Stretching zero-point energy of HPF

Consider the 2 bonds of HPF, leaving out all other motion: 1 is P–F (1.611 Å, a = 1.9 Å⁻¹); 2 is P–H (1.431 Å, a = 1.64 Å⁻¹). With Δrᵢ a bond's extension and aᵢ its Morse parameter, let xᵢ = aᵢΔrᵢ ∈ ℝ, pᵢ = −i∂/∂xᵢ and yᵢ = 1 − exp(−xᵢ). Wilson's kinetic matrix and B3LYP/def2-TZVPP force constants, rounded and without couplings under 0.4%, give symmetric matrices g and f. In cm⁻¹, H = p·gp + y·fy, with

p·gp = 5.17p₁² + 46.5p₂² − 0.37p₁p₂,
y·fy = 32900y₁² + 28700y₂² + 1600y₁y₂.

Bound its lowest eigenvalue E. All claims are about this model, not about experiment.

Bounds, including any figure marked "at least" or "at most", are rounded outwards (lower ones down, upper ones up); within lower bounds, ε and d·η/2 are rounded up, and the bonds' energies down, while the full N is shrunk slightly. The percentages below come from the printed numbers.

Uncoupled, each bond would be a Morse oscillator with energy √(gᵢᵢfᵢᵢ) − gᵢᵢ/4, in all 411.13083 + 1143.60225 = 1554.73308. Since |2gᵢⱼpᵢpⱼ| ≤ ε(gᵢᵢpᵢ² + gⱼⱼpⱼ²) for ε = |gᵢⱼ|/√(gᵢᵢgⱼⱼ), and likewise for f, paying for the cross terms leaves the shares (0.988, 0.988) of the gᵢᵢ and (0.973, 0.973) of the fᵢᵢ. So E ≥ 403.09 + 1121.18 = 1524.27, and with one quantum in bond 1 the next level is at least 2322.79.

Completing a square with any vector field F(x) gives p·gp ≥ div F − F·g⁻¹F. Take F = N(y − η) for a matrix N with diagonal d, so that div F = Σdᵢ(1 − yᵢ), and put η = f⁻¹d/2. What remains is a quadratic form, and

E ≥ tr N − d·η/2 whenever f − Nᵀg⁻¹N ⪰ 0.

For N = diag(407.5, 1150.1) that matrix has the pivots 776, 1.53, and E ≥ 1557.6 − 12.60. The choice N = √(gf) makes the matrix vanish. Its trace is half the sum of the harmonic frequencies 824.6, 2310.3, which before their rounding is at least 1567.43150. It has d = (412.26, 1155.17) and η = (0.00578, 0.0200), whose unrounded values give d·η/2 ≤ 12.72221. A rounded version that passes the test exactly is N = [412.26, −0.75; 19.85, 1155.16], which gives 1554.697.

From above, take the product of exp(−bᵢ(1 − mᵢ)xᵢ + bᵢyᵢ), with b = (79.77, 24.84) and means ⟨y⟩ = m = (0.00578, 0.02). Its energy is 770.993 (kinetic) + 771.169 (variances) + 12.764 (m·fm). Ritz's method multiplies it by polynomials in y. Each distance below is to the best opposite bound, 1554.710034 or 1554.710035, relative to the anharmonic correction 12.72221.

method | bound | distance | time
N diagonal | ≥ 1545.00 | 76% | 20 ms
N full (4 entries) | ≥ 1554.70929 | 0.0059% | 1 ms
degree 0 (1 function) | ≤ 1554.93 | 1.7% | 10 ms
degree 2 (6 functions) | ≤ 1554.7130 | 0.023% | 10 ms
degree 4 (15 functions) | ≤ 1554.710040 | 4.7×10⁻⁵% | 10 ms
degree 6 (28 functions) | ≤ 1554.710035 | 7.9×10⁻⁶% | 10 ms

Temple's inequality, with the variance 0.0003556 at degree 6 and the next level's bound 2322.79, gives E ≥ 1554.710034. That beats the full N. So 1554.710034 ≤ E ≤ 1554.710035 for HPF, and the uncoupled value is too high by at least 0.023.

Relative to the diagonal, bonds 1 and 2 are coupled by −0.012 in g and 0.026 in f, and their y's have correlation −0.017 in the Ritz state. Ignoring it costs at most 9.8 from below (N diagonal) and at most 0.22 from above (a product).

For other masses, recalculate the full N, and the Ritz value at degree 6 with b and m adapted to the new g. A deuteron on bond 2 makes g₂₂ = 24.02 and 1235.3032 ≤ E ≤ 1235.3040.

Gaps and ratios use the printed bounds unless stated. Intermediate decimals and uncertified values are each rounded from full precision. The final lower bound is from Temple's inequality. The rounded N that is printed proves less.